Raising a lower bound with T1 and T2 operators, a few at a time: 6 electrons in 5 orbitals of triplet cyclobutanone with its O–C2 bond stretched to 2.60 Å

Triplet cyclobutanone (C₄H₆O, SMILES O=C1CCC1, with its heavy atoms numbered from the left), with its O–C2 bond stretched from 1.26 to 2.60 Å. We keep 6 electrons in 5 localized ROHF/6-31G orbitals of the triplet, and freeze the other 32. Filled in the mean field: 1 = sp(C2), 2 = s(O). Half filled: 3 = pz(O), 4 = p(O). Empty: 5 = p(C2).

Let a_p and b_p remove an up and a down electron from orbital p, and E_pq = a_p†a_q + b_p†b_q. Then H = Σ h_pq E_pq + ½ Σ (pq|rs) (E_pq E_rs − δ_qr E_ps) is defined by these rounded integrals, with h_pq = h_qp and (pq|rs) = (qp|rs) = (rs|pq). Any others are set to zero. That can drop small repulsion integrals, apart from their mean field, which we add to h. With that and the rounding, this H is only a model of the active space. Energies are in millihartree.
h11 = −2067, h22 = −3867, h33 = −3227, h44 = −3225, h55 = −1661, h12 = −36, h14 = 186, h15 = 90, h24 = 79, h25 = −38, h45 = 68
(11|11) = 647, (11|22) = 238, (11|33) = 235, (11|44) = 257, (11|55) = 544, (22|22) = 794, (22|33) = 779, (22|44) = 773, (22|55) = 205, (33|33) = 825, (33|44) = 737, (33|55) = 203, (44|44) = 814, (44|55) = 219, (55|55) = 609
(12|12) = 3, (14|14) = 18, (15|15) = 81, (23|23) = 159, (24|24) = 157, (34|34) = 41, (45|45) = 4
(11|14) = 55, (11|15) = −5, (11|24) = −35, (11|25) = −2, (11|45) = 11, (22|14) = −65, (22|15) = −21, (22|24) = 4, (22|25) = 14, (22|45) = −31, (33|14) = −61, (33|15) = −20, (33|24) = −4, (33|25) = 15, (33|45) = −30, (44|12) = 2, (44|14) = −68, (44|15) = −20, (44|24) = −9, (44|25) = 14, (44|45) = −33, (55|12) = −2, (55|14) = 47, (55|15) = −5, (55|24) = −26, (55|25) = −2, (55|45) = 12
(12|15) = −2, (12|24) = −18, (13|34) = −5, (14|15) = 7, (14|25) = −2, (14|45) = 6, (15|24) = 5, (15|25) = −2, (15|45) = 11, (23|34) = −3, (23|35) = 4, (24|25) = −8, (24|45) = 2, (34|35) = −2

E₀ is the lowest energy of this finite-basis H for 6 electrons with total spin 1. ⟨H⟩ is linear in the moments γ_pq = ⟨E_pq⟩ and Γ(pq|rs) = ⟨E_pq E_rs⟩ − δ_qr γ_ps, the spin-free one- and two-electron reduced density matrices (RDMs). As H is real, we can take the state to be real, with γ_pq = γ_qp and Γ(pq|rs) = Γ(rs|pq) = Γ(qp|sr). Minimizing ⟨H⟩ over all values of the moments that meet a chosen set of necessary conditions is a semidefinite program, and gives a lower bound (the variational 2-RDM method, or bootstrap).

Our operators are the excitations E_pq, the triplet excitations M_pq = √6 b_p†a_q, the singlet pairs S_pq = b_q a_p + b_p a_q, the triplet pairs T_pq = √6 a_q a_p, the hole pairs S† and T†, and c_p = √2 a_p and c†. The square roots only clear fractions. Averaging a state over all directions of its spin leaves γ and Γ unchanged, so we always do so, for trial states too. Then γ and Γ determine the averages of our operators' products, through ⟨a_p†a_q⟩ = γ_pq/2, ⟨a_p†b_r†b_s a_q⟩ = [2Γ(pq|rs) + Γ(ps|rq)]/6 and ⟨a_p†a_r†a_s a_q⟩ = [Γ(pq|rs) − Γ(ps|rq)]/6, and the same with a and b exchanged.

The N-representability conditions that we impose are:
- Sum rules, two for the number of electrons and one for the total spin: Σ γ_pp = 6, Σ_r Γ(pq|rr) = 5γ_pq and Σ Γ(pq|qp) = −10.
- The square O†O has ⟨O†O⟩ ≥ 0 for every real combination O of the operators in a chosen basis, so that their moment matrix ⟨A†B⟩ is positive semidefinite. It has a block for each type of operator, and the constant 1 counts as type E. Complete blocks give the P (S, T), Q (S†, T†) and G (E, M) conditions.

For a cubic operator O, the three-body terms cancel in the anticommutator {O†, O} = O†O + OO†, which we take as its square. So ⟨{O†, O}⟩ ≥ 0 is one more condition on the same moments (Erdahl). Cubic operators in the basis get blocks of their own, with entries ⟨{A†, B}⟩. The blocks Ec and Ma hold the products E_pq c_r (spin 1/2) and M_pq a_r (spin 3/2), and if complete they give the T2 condition. Sc and Ta hold S_pq c_r (spin 1/2) and T_pq a_r (spin 3/2), and give T1. Not all are independent, as S_pq c_r + S_qr c_p + S_rp c_q = 0.

This H is small enough to diagonalize, so we do that first. To make a trial state, we take the main kets of the exact lowest state, and optimize and round their amplitudes. This trial state, which we don't normalize, gives an upper bound. In its kets, pq creates the singlet pair a_p†b_q† + a_q†b_p†, pp creates a_p†b_p†, and a lone p creates a_p†.
ψ = 1000|11 22 3 4⟩ − 159|22 55 3 4⟩ − 63|14 22 3 5⟩ − 31|15 22 3 4⟩ − 30|22 55 1 3⟩ + 17|22 44 3 5⟩ + 14|11 22 3 5⟩ − 13|22 34 1 5⟩ − 7|15 44 2 3⟩ − 5|12 55 3 4⟩ − 5|22 44 1 3⟩ − 4|11 44 3 5⟩ + 2|11 35 2 4⟩ + 2|12 44 3 5⟩ + 2|44 55 2 3⟩
Its energy is U ≈ −11496.960, and its correlation energy, counted from its first ket, is 14.0. The orbitals hold 1.94, 2.00, 1.00, 1.00 and 0.06 electrons. By the gap we mean U minus the lower bound, and by a gain or loss a rise or fall of the lower bound. We also use E₀ to judge our progress and decide when to stop.

We start with every linear and quadratic operator in the basis. The bound is then −11497.662.

At each step we look for single operators or small groups that would rule out the current minimizer, and shortlist them, mainly by cheap estimates that use ψ. We try each candidate by solving again, and keep the one that raises the bound most per operator. Those that we show or work through are picked afterwards: the winner, and a sample that favours large gains and violations. Choices are made before rounding, and ties or very near ties are broken arbitrarily. Gains, losses and computed bounds follow from the rounded gaps, so a very small gain or loss shows as zero. Moments, matrix entries, weights and other diagnostics are each rounded from unrounded values, so they can disagree in the last digits, or show as zero when small. Numbers are computed in floating point unless they are called proved. Proved bounds are rounded outwards, and the windows between them come from the printed numbers, as do percentages. By the minimizer we mean the optimal moments, taken near their analytic centre if they aren't unique.

The dual solution is a certificate: it writes ⟨H⟩ as the bound plus nonnegative terms, such as weighted squares. A term's slack is its value in ψ, so the slacks add up to the gap and show where the bound, or ψ, falls short. In a tight certificate, an operator's square can therefore have a large weight only if the operator nearly annihilates ψ. A certificate's split into squares isn't unique, so squares that we quote in different places can come from different splits. If a square averages to −v at the minimizer, forcing it up to zero should raise the bound by about kv²/2, where k is its stiffness. A new operator often gains more than that, since it allows other squares too. One extra solve gives the stiffness of every square: 1/k = gᵀ(∇²Φ)⁻¹g, where g is the gradient of that average with respect to the independent moments, and Φ = −μ Σ log det is the interior-point solver's barrier, summed over the blocks and scalar inequalities, at the central path's point with μ = gap/200.

Step 1. The gap is 0.702. We try 23 candidates, and show 9.
Terms with most slack, taking at most one from each block: the square of M15 − 0.44 M25 − 0.41 M11 − 0.38 M22 + … with weight 23 has 0.18; the square of S11† − 0.84 S25† − 0.44 S15† + 0.29 S44† + … with weight 30 has 0.07; the square of S35 + 0.62 S34 + 0.06 S13 + … with weight 2.4 has 0.07.
(a) The minimizer has Γ(35|53) = −0.051 (−0.029 in ψ; coefficient 0 in ⟨H⟩). For A = S35c1,
⟨{A†, A}⟩ = 4 − 2γ11 − 2γ33 − 2γ55 + Γ(11|33) + Γ(11|55) + 2Γ(33|55) + 2Γ(35|53) = −0.040
So O = A has ⟨{O†, O}⟩ = −0.040, against 0.0048 in ψ.
Adding S35c1 would give the enlarged matrix the lowest eigenvalue −0.040, whose eigenvector's square has stiffness 410, which suggests a gain of 0.33. It gains 0.083.
(b) The minimizer has Γ(14|41) = −0.92 (−0.97 in ψ; coefficient 18 in ⟨H⟩). For A = M11a4,
⟨{A†, A}⟩ = 3γ11 − 3Γ(11|11) − Γ(11|44) − 2Γ(14|41) = −0.08
So O = A has ⟨{O†, O}⟩ = −0.080, against 0.0081 in ψ.
Adding M11a4 would give eigenvalue −0.079 and stiffness 160, so we expect 0.50. It gains 0.257.
(c) The minimizer has Γ(44|55) = 0.068 (0.054 in ψ). For A = E54c4,
⟨{A†, A}⟩ = γ55 + Γ(44|44) − Γ(44|55) = −0.0031
So O = A has ⟨{O†, O}⟩ = −0.0031, against 0.0024 in ψ.
Adding E54c4 would give eigenvalue −0.0031 and stiffness 820, so we expect 0.004. It gains 0.004.
Gains from other candidates: E11c3 and E13c1 → 0.056; E13c1, E22c3 and E53c5 → 0.148; E34c1 → 0.020; E35c1 → 0.081; S13c5 and S35c1 → 0.200; T14a5 → 0.220.
We keep M11a4, which takes two electrons from sp(C2) and p(O) and puts one into sp(C2).

Step 2. The gap is 0.445. We try 30 candidates, and show 8.
(a) The minimizer has Γ(14|41) = −0.953 (−0.968 in ψ; coefficient 18 in ⟨H⟩). For A = M11a4 and B = M51a4,
⟨{A†, A}⟩ = 3γ11 − 3Γ(11|11) − Γ(11|44) − 2Γ(14|41) = 0
⟨{A†, B}⟩ = 3γ15 − 3Γ(11|15) − Γ(14|45) − 2Γ(15|44) = 0.13, ⟨{B†, B}⟩ = 3γ55 + Γ(11|44) − 2Γ(11|55) − Γ(14|41) − Γ(15|51) − 2Γ(44|55) − Γ(45|54) = 2.94
So O = A − 0.04B has ⟨{O†, O}⟩ = −0.0057, against 0.0057 in ψ.
Adding M51a4 would give eigenvalue −0.0057 and stiffness 3200, so we expect 0.052. It gains 0.023.
(b) For A = E13c3,
⟨{A†, A}⟩ = γ11 − Γ(11|33) + Γ(33|33) = −0.009
So O = A has ⟨{O†, O}⟩ = −0.0090, against 0 in ψ.
Adding E13c3 would give eigenvalue −0.0087 and stiffness 1300, so we expect 0.049. It gains 0.036.
Gains from other candidates: E34c1 → 0.029; M54a5 → 0.017; S11c5 and S15c4 → 0.041; S33c5 → 0.037; S44c1 → 0.029; T14a5 → 0.007.
We keep S33c5, which takes three electrons from pz(O) and p(C2).

Step 3. The gap is 0.408. We try 35 candidates, and show 9.
Terms with most slack: the square of M15 − 0.53 M21 − 0.46 M25 − 0.22 M22 + … with weight 34 has 0.10; the square of S25† − 0.65 S11† − 0.44 S22† − 0.35 S44† + … with weight 49 has 0.05.
(a) The minimizer has Γ(11|14) = −0.018 (−0.006 in ψ; coefficient 110 in ⟨H⟩) and γ55 = 0.060 (0.056 in ψ). For A = S11c5, B = S15c4 and C = S14c5,
⟨{A†, A}⟩ = 8 − 8γ11 − 4γ55 + 4Γ(11|11) + 4Γ(11|55) = 0.004
⟨{A†, B}⟩ = 2γ14 − 2Γ(11|14) + 2Γ(15|54) = 0.009, ⟨{B†, B}⟩ = 4 − 2γ11 − 2γ44 − 2γ55 + Γ(11|44) + 2Γ(11|55) + 2Γ(15|51) + Γ(44|55) = 0.000
⟨{A†, C}⟩ = −4γ14 + 4Γ(11|14) + 2Γ(14|55) = −0.015, ⟨{B†, C}⟩ = −2 + γ11 + γ44 + γ55 − Γ(11|44) − Γ(11|55) − Γ(14|41) − Γ(15|51) + Γ(45|54) = −0.002, ⟨{C†, C}⟩ = 4 − 2γ11 − 2γ44 − 2γ55 + 2Γ(11|44) + Γ(11|55) + 2Γ(14|41) + Γ(44|55) = 0.03
So O = A − 0.9B + 0.3C has ⟨{O†, O}⟩ = −0.017, against 0.0038 in ψ.
Adding S11c5, S14c5 and S15c4 would give eigenvalue −0.0095 and stiffness 1100, so we expect 0.050. They gain 0.060, and separately they gain 0.000, 0.000 and 0.001.
(b) The minimizer has Γ(14|41) = −0.958 (−0.968 in ψ; coefficient 18 in ⟨H⟩). For A = M11a4 and B = M14a5,
⟨{A†, A}⟩ = 3γ11 − 3Γ(11|11) − Γ(11|44) − 2Γ(14|41) = 0
⟨{A†, B}⟩ = 3Γ(11|15) + Γ(14|45) − Γ(15|44) = −0.13, ⟨{B†, B}⟩ = 3γ11 − 2Γ(11|44) − 2Γ(11|55) − Γ(14|41) − Γ(15|51) + Γ(44|55) − Γ(45|54) = 2.97
So O = A + 0.04B has ⟨{O†, O}⟩ = −0.0056, against 0.0055 in ψ.
Adding M14a5 would give eigenvalue −0.0058 and stiffness 3300, so we expect 0.056. It gains 0.024.
(c) The minimizer has Γ(35|53) = −0.043 (−0.029 in ψ; coefficient 0 in ⟨H⟩). For A = S35c1,
⟨{A†, A}⟩ = 4 − 2γ11 − 2γ33 − 2γ55 + Γ(11|33) + Γ(11|55) + 2Γ(33|55) + 2Γ(35|53) = −0.018
So O = A has ⟨{O†, O}⟩ = −0.018, against 0.0048 in ψ.
Adding S35c1 would give eigenvalue −0.018 and stiffness 13, so we expect 0.002. It gains 0.001. The new minimizer satisfies this square mainly by moving Γ(35|53) from −0.0430 to −0.0341.
Gains from other candidates: E35c1 → 0.001; M41a5 → 0.005; M51a4 → 0.023; M54a5 → 0.015; S11c5 and S15c4 → 0.037; S33c4 → 0.012.
We keep M14a5, which takes two electrons from p(O) and p(C2) and puts one into sp(C2).

Step 4. The gap is 0.384. We try 37 candidates, and show 9.
Slack in each block or other part of the certificate, leaving out any that rounds to zero: E 0.068, M 0.123, S 0.035, S† 0.122, T† 0.011, Ma 0.025.
(a) The minimizer has Γ(11|14) = −0.016 (−0.006 in ψ; coefficient 110 in ⟨H⟩). For A = S11c5, B = S14c5 and C = S55c4,
⟨{A†, A}⟩ = 8 − 8γ11 − 4γ55 + 4Γ(11|11) + 4Γ(11|55) = 0.003
⟨{A†, B}⟩ = −4γ14 + 4Γ(11|14) + 2Γ(14|55) = −0.013, ⟨{B†, B}⟩ = 4 − 2γ11 − 2γ44 − 2γ55 + 2Γ(11|44) + Γ(11|55) + 2Γ(14|41) + Γ(44|55) = 0.023
⟨{A†, C}⟩ = −4Γ(14|15) = 0.04, ⟨{B†, C}⟩ = 2γ15 − 2Γ(14|45) − 2Γ(15|44) − 2Γ(15|55) = 0.24, ⟨{C†, C}⟩ = 8 − 4γ44 − 8γ55 + 4Γ(44|55) + 4Γ(55|55) = 3.97
So O = A + 0.8B − 0.06C has ⟨{O†, O}⟩ = −0.017, against 0.0009 in ψ.
Adding S11c5, S14c5 and S55c4 would give eigenvalue −0.010 and stiffness 2200, so we expect 0.11. They gain 0.102, and separately they gain 0.000, 0.000 and 0.000.
(b) The minimizer has Γ(35|53) = −0.041 (−0.029 in ψ; coefficient 0 in ⟨H⟩). For A = E35c1,
⟨{A†, A}⟩ = 2γ33 − Γ(11|33) + Γ(11|55) + 2Γ(35|53) = −0.015
So O = A has ⟨{O†, O}⟩ = −0.015, against 0.0048 in ψ.
Adding E35c1 would give eigenvalue −0.015 and stiffness 12, so we expect 0.001. It gains 0.001. The new minimizer satisfies this square mainly by moving Γ(35|53) from −0.0412 to −0.0336.
(c) The minimizer has Γ(35|53) = −0.041 (−0.029 in ψ; coefficient 0 in ⟨H⟩). For A = S35c1,
⟨{A†, A}⟩ = 4 − 2γ11 − 2γ33 − 2γ55 + Γ(11|33) + Γ(11|55) + 2Γ(33|55) + 2Γ(35|53) = −0.015
So O = A has ⟨{O†, O}⟩ = −0.015, against 0.0048 in ψ.
Adding S35c1 would give eigenvalue −0.015 and stiffness 12, so we expect 0.001. It gains 0.001. The new minimizer satisfies this square mainly by moving Γ(35|53) from −0.0412 to −0.0336.
Gains from other candidates: M41a5 → 0.004; M51a4 → 0.011; S15c3 and S35c1 → 0.001; S15c4 → 0.001; S33c4 → 0.012; T14a5 → 0.001.
We keep S11c5, S14c5 and S55c4.

Step 5. The gap is 0.282. We try 44 candidates, and show 9.
Slack by part: E 0.038, M 0.116, S 0.012, S† 0.081, T† 0.012, Ma 0.021, Sc 0.002.
Terms with most slack: the square of M15 − 0.16 M51 − 0.13 M25 − 0.07 M24 + … with weight 36 has 0.08; the square of S34† − 0.15 S13† − 0.07 S23† + … with weight 32 has 0.042.
(a) The minimizer has Γ(13|31) = −0.958 (−0.973 in ψ; coefficient 0 in ⟨H⟩). For A = M11a3,
⟨{A†, A}⟩ = 3γ11 − 3Γ(11|11) − Γ(11|33) − 2Γ(13|31) = −0.0037
So O = A has ⟨{O†, O}⟩ = −0.0037, against 0.018 in ψ.
Adding M11a3 would give eigenvalue −0.0037 and stiffness 12, so we expect less than 0.001. It gains 0.000.
(b) The minimizer has Γ(14|44) = −0.011 (−0.006 in ψ; coefficient −136 in ⟨H⟩) and γ55 = 0.0588 (0.0559 in ψ). For A = S44c5, B = S14c5 and C = S55c4,
⟨{A†, A}⟩ = 8 − 8γ44 − 4γ55 + 4Γ(44|44) + 4Γ(44|55) = 0.0026
⟨{A†, B}⟩ = −4γ14 + 4Γ(14|44) + 2Γ(14|55) = −0.0037, ⟨{B†, B}⟩ = 4 − 2γ11 − 2γ44 − 2γ55 + 2Γ(11|44) + Γ(11|55) + 2Γ(14|41) + Γ(44|55) = 0.024
⟨{A†, C}⟩ = 4γ45 − 4Γ(44|45) − 4Γ(45|55) = 0.070, ⟨{B†, C}⟩ = 2γ15 − 2Γ(14|45) − 2Γ(15|44) − 2Γ(15|55) = 0.238, ⟨{C†, C}⟩ = 8 − 4γ44 − 8γ55 + 4Γ(44|55) + 4Γ(55|55) = 3.97
So O = A + 0.6B − 0.05C has ⟨{O†, O}⟩ = −0.0046, against 0.00087 in ψ.
Adding S44c5 would give eigenvalue −0.0049 and stiffness 400, so we expect 0.005. It gains 0.012.
Gains from other candidates: E35c1 → 0.006; M51a4 → 0.009; M54a5 → 0.004; S35c1 → 0.007; S44c1 → 0.009; S45c1 → 0.001; T14a5 → 0.003.
We keep S44c5, which takes three electrons from p(O) and p(C2). The new certificate has S44c5 in the square of S11c5 + 0.56 S14c5 + 0.18 S44c5 − 0.05 S55c4 + …, with weight 13.

Step 6. The gap is 0.270. We try 45 candidates, and show 7.
Gains from some candidates: E35c1 → 0.004; M51a4 → 0.011; M54a5 → 0.005; S15c4 → 0.001; S33c4 → 0.001; S55c1 → 0.003; T14a5 → 0.004.
A larger group can help where its members can't. So when progress is slow, we may also add many of a block's operators at once, and repeatedly drop those that the certificate needs least. Of the groups along the way that are small enough for one step (never over 14) and keep over 15% of the gain that the pruning starts with, we take the one that gains most per operator. Blocks that are hardly violated or lack fewer than four operators are left out. A dash means that the operators added gain too little to be worth pruning, or that pruning left no such group. In block Ec the pruning starts from only 64 of the missing operators.
block | lowest eigenvalue if complete | missing operators | gain from all | group left by pruning | its gain | per operator
Ec | −0.035 | 125 | 0.234 | E11c3, E11c4, E13c1, E14c1, E15c4, E33c3, E43c4, E44c3, E51c4, E53c5, E54c5, E55c1, E55c3, E55c4 | 0.076 | 0.0054
Ma | −0.012 | 48 | 0.067 | M51a4, M54a5 | 0.016 | 0.0080
Sc | −0.052 | 45 | 0.186 | S11c4, S13c5, S15c2, S34c1, S35c1, S44c1, S44c3, S45c2, S55c1, S55c2, S55c3 | 0.029 | 0.0026
Ta | −0.0081 | 10 | 0.005 | – | – | –
We keep M51a4, which takes two electrons from sp(C2) and p(O) and puts one into p(C2).

Step 7. The gap is 0.259. We try 50 candidates.
As a check, we then solve for each operator not yet in block Sc, with these gains: S11c2 → 0.000; S11c3 → 0.000; S11c4 → 0.000; S12c3 → 0.000; S12c4 → 0.000; S12c5 → 0.001; S13c2 → 0.000; S13c4 → 0.000; S13c5 → 0.000; S14c2 → 0.000; S14c3 → 0.000; S15c2 → 0.002; S15c3 → 0.000; S15c4 → 0.002; S22c1 → 0.000; S22c3 → 0.000; S22c4 → 0.000; S22c5 → 0.000; S23c1 → 0.000; S23c4 → 0.000; S23c5 → 0.000; S24c1 → 0.000; S24c3 → 0.000; S24c5 → 0.000; S25c1 → 0.000; S25c3 → 0.000; S25c4 → 0.000; S33c1 → 0.000; S33c2 → 0.000; S33c4 → 0.001; S34c1 → 0.000; S34c2 → 0.000; S34c5 → 0.000; S35c1 → 0.003; S35c2 → 0.000; S35c4 → 0.000; S44c1 → 0.007; S44c2 → 0.000; S44c3 → 0.000; S45c1 → 0.002; S45c2 → 0.000; S45c3 → 0.000; S55c1 → 0.003; S55c2 → 0.000; S55c3 → 0.000.
The best of these is also the best of our candidates. We keep S44c1, which takes three electrons from sp(C2) and p(O). The new certificate has S44c1 in the square of S11c5 + 0.66 S14c5 + 0.31 S44c1 + 0.2 S44c5 + …, with weight 10, and its cross terms with S44c1 supply 8.2 of the coefficient 14 of Γ(14|51) in ⟨H⟩.

Step 8. The gap is 0.252. We try 45 candidates, and show 4.
Gains from some candidates: E35c1 → 0.004; M11a3 → 0.000; M41a5 → 0.004; S35c1 → 0.004.
We again add many operators at once and prune them. In block Ec the pruning starts from only 64 of the missing operators.
block | lowest eigenvalue if complete | missing operators | gain from all | group left by pruning | its gain | per operator
Ec | −0.031 | 125 | 0.216 | E11c3, E11c4, E13c1, E14c1, E15c4, E33c3, E43c4, E44c3, E51c4, E53c5, E54c5, E55c3, E55c4 | 0.050 | 0.0038
Ma | −0.0046 | 47 | 0.056 | M11a5, M12a5, M21a4, M22a5, M32a3, M41a2, M41a4, M42a4, M42a5, M51a2, M52a4, M54a5 | 0.047 | 0.0039
Sc | −0.051 | 44 | 0.168 | – | – | –
Ta | −0.0031 | 10 | 0.001 | – | – | –
We keep M11a5, M12a5, M21a4, M22a5, M32a3, M41a2, M41a4, M42a4, M42a5, M51a2, M52a4 and M54a5.

Step 9. The gap is 0.205. We try 42 candidates, and show 9.
(a) The minimizer has Γ(13|31) = −0.952 (−0.973 in ψ; coefficient 0 in ⟨H⟩). For A = M11a3,
⟨{A†, A}⟩ = 3γ11 − 3Γ(11|11) − Γ(11|33) − 2Γ(13|31) = −0.015
So O = A has ⟨{O†, O}⟩ = −0.015, against 0.018 in ψ.
Adding M11a3 would give eigenvalue −0.015 and stiffness 12, so we expect 0.001. It gains 0.002.
(b) The minimizer has Γ(14|45) = −0.117 (−0.092 in ψ; coefficient 12 in ⟨H⟩) and γ55 = 0.0585 (0.0559 in ψ). For A = S14c5, B = S11c4 and C = S55c4,
⟨{A†, A}⟩ = 4 − 2γ11 − 2γ44 − 2γ55 + 2Γ(11|44) + Γ(11|55) + 2Γ(14|41) + Γ(44|55) = 0.0197
⟨{A†, B}⟩ = 2γ15 − 2Γ(11|15) + 2Γ(14|45) = −0.234, ⟨{B†, B}⟩ = 8 − 8γ11 − 4γ44 + 4Γ(11|11) + 4Γ(11|44) = 3.97
⟨{A†, C}⟩ = 2γ15 − 2Γ(14|45) − 2Γ(15|44) − 2Γ(15|55) = 0.234, ⟨{B†, C}⟩ = 4Γ(15|15) = −1.24, ⟨{C†, C}⟩ = 8 − 4γ44 − 8γ55 + 4Γ(44|55) + 4Γ(55|55) = 3.97
So O = A + 0.04B − 0.04C has ⟨{O†, O}⟩ = −0.0011, against 0.00038 in ψ.
Adding S11c4 would give eigenvalue −0.0017 and stiffness 3200, so we expect 0.005. It gains 0.012.
(c) The minimizer has Γ(35|53) = −0.048 (−0.029 in ψ; coefficient 0 in ⟨H⟩). For A = S35c1,
⟨{A†, A}⟩ = 4 − 2γ11 − 2γ33 − 2γ55 + Γ(11|33) + Γ(11|55) + 2Γ(33|55) + 2Γ(35|53) = −0.028
So O = A has ⟨{O†, O}⟩ = −0.028, against 0.0048 in ψ.
Adding S35c1 would give eigenvalue −0.028 and stiffness 13, so we expect 0.005. It gains 0.004.
Gains from other candidates: E35c1 → 0.004; E53c5 and E55c3 → 0.004; S15c2 → 0.001; S15c4 → 0.007; S24c5 → 0.001; S45c1 → 0.007.
We keep S11c4, which takes three electrons from sp(C2) and p(O). The new certificate has S11c4 in the square of S14c5 + 0.38 S11c5 + 0.32 S44c1 + 0.03 S11c4 + …, with weight 13.

Step 10. The gap is 0.193. We try 37 candidates, and show 7.
Slack by part: E 0.016, M 0.008, S 0.024, S† 0.077, T† 0.001, Ma 0.055, Sc 0.012.
add | lowest eigenvector of the enlarged matrix | eigenvalue −v | eigenvector's square in ψ | k | kv²/2 | gain
E35c1 | E35c1 | −0.029 | 0.0048 | 13 | 0.005 | 0.004
E53c5, E55c3 | 0.9 E53c5 + 0.4 E55c3 | −0.022 | 0.0057 | 19 | 0.005 | 0.003
M11a3 | M11a3 | −0.017 | 0.018 | 13 | 0.002 | 0.001
S15c4 | 0.7 S15c4 + 0.7 S14c5 − 0.2 S44c1 + 0.09 S11c5 + … | −0.0033 | 0.00033 | 970 | 0.005 | 0.013
S35c1 | S35c1 | −0.029 | 0.0048 | 13 | 0.005 | 0.004
S45c1 | 0.9 S45c1 − 0.4 S14c5 + 0.1 S44c1 − 0.05 S11c4 + … | −0.0078 | 0.0010 | 160 | 0.005 | 0.013
S55c1 | 0.8 S14c5 − 0.6 S55c1 + 0.2 S44c5 + 0.1 S44c1 + … | −0.0013 | 0.00055 | 7700 | 0.007 | 0.009
We keep S15c4, which takes three electrons from sp(C2), p(O) and p(C2). Since S15c4 takes an electron from the nearly empty p(C2), and its adjoint puts an electron into the nearly full sp(C2), both nearly annihilate ψ, and its square averages to only 0.0004 there. The new certificate has S15c4 in the square of S14c5 + 0.93 S11c5 + 0.49 S15c4 + 0.05 S44c5 + …, with weight 10, and its cross terms with S15c4 supply 18 of the coefficient 22 of Γ(15|54) in ⟨H⟩.

Step 11. The gap is 0.180. We try 38 candidates, and show 7.
Terms with most slack: the square of M11a4 − 0.67 M54a5 + 0.52 M11a5 + 0.49 M12a5 + … with weight 11 has 0.042; the square of S34† − 0.19 S23† − 0.15 S13† + … with weight 31 has 0.040; the square of E34 + 0.48 E43 − 0.28 E35 − 0.07 E13 + … with weight 6.9 has 0.014.
Gains from some candidates: E35c1 → 0.004; E53c5 and E55c3 → 0.003; M41a5 → 0.006; M44a5 → 0.002; S35c1 → 0.004; S55c1 → 0.003; T14a5 → 0.002.
We again add many operators at once and prune them. In block Ec the pruning starts from only 64 of the missing operators.
block | lowest eigenvalue if complete | missing operators | gain from all | group left by pruning | its gain | per operator
Ec | −0.032 | 125 | 0.145 | E11c3, E13c1, E33c3, E43c4, E44c3, E53c5, E55c3 | 0.047 | 0.0067
Ma | −0.013 | 35 | 0.017 | M44a5, M51a5 | 0.010 | 0.0050
Sc | −0.056 | 42 | 0.106 | S11c2, S13c5, S15c2, S34c1, S35c1, S44c3, S45c2, S55c1 | 0.016 | 0.0020
Ta | −0.00044 | 10 | 0.007 | – | – | –
We keep E11c3, E13c1, E33c3, E43c4, E44c3, E53c5 and E55c3.

With 30 operators added, the bound is −11497.093 and the gap is 0.133. We stop here to keep the program small.

To judge what completing one block would gain, we can add up kv²/2 over the negative eigenvectors that it would have at the last minimizer:
block | lowest eigenvalue | Σ kv²/2 | gain
Ec | −0.012 | 0.34 | 0.098
Ma | −0.00041 | 0.002 | 0.005
Sc | −0.019 | 0.13 | 0.074
Ta | 0.0004 | 0 | 0.000
Completing every cubic block would leave a gap of 0.029.

To see which of the first 10 choices still matter, we take each out of the final basis in turn:
operators | gain when added | loss if removed now
M11a4 | 0.257 | 0.000
S33c5 | 0.037 | 0.000
M14a5 | 0.024 | 0.000
S11c5, S14c5, S55c4 | 0.102 | 0.197
S44c5 | 0.012 | 0.026
M51a4 | 0.011 | 0.000
S44c1 | 0.007 | 0.003
M11a5, M12a5, M21a4, M22a5, M32a3, M41a2, M41a4, M42a4, M42a5, M51a2, M52a4, M54a5 | 0.047 | 0.019
S11c4 | 0.012 | 0.049
S15c4 | 0.013 | 0.055

The sum-of-squares certificate for the conditions that we chose, rounded to rational numbers and verified in exact arithmetic, proves E₀ ≥ −11497.093. These are some of its main squares:
weight | operator | slack
377 | E55 + E11 + 0.19 E14 − 2.31 + … | 0.008
112 | E15 − 0.29 E25 + 0.24 E21 + 0.39 + … | 0.003
49 | S55 + 0.16 S11 + 0.06 S14 − 0.03 S15 + … | 0.002
31 | S14c5 + 0.51 S15c4 + 0.39 S11c5 + 0.16 S44c5 + … | 0.005
9.2 | E43c4 − E33c3 + 0.65 E44c3 + 0.64 E53c5 + … | 0.007
2.2 | M12a5 + 0.32 M11a4 − 0.2 M54a5 + 0.16 M51a2 + … | 0.008
To see why S55 and S11 go together, note that S55|22 55 3 4⟩ = S11|11 22 3 4⟩. These kets have amplitudes −159 and 1000 in ψ, so they cancel in S55 + 0.16 S11. Its square averages to 0.0037 in ψ, against 0.10 for S55 alone.
Since S14c5 takes an electron from the nearly empty p(C2), and its adjoint puts an electron into the nearly full sp(C2), both nearly annihilate ψ, and its square averages to only 0.013 there.
Note that M12a5|22 55 3 4⟩ = M51a2|11 22 3 4⟩. These kets have amplitudes −159 and 1000 in ψ, so they cancel in M12a5 + 0.16 M51a2. Its square averages to 0.013 in ψ, against 0.16 for M12a5 alone.

With the trial state, we have proved −11497.093 ≤ E₀ ≤ −11496.959, a window of 0.134, or 1.0% of ψ's correlation energy. Our earlier diagonalization gave E₀ ≈ −11496.972, so the lower bound is off by 0.121 and the upper by 0.013.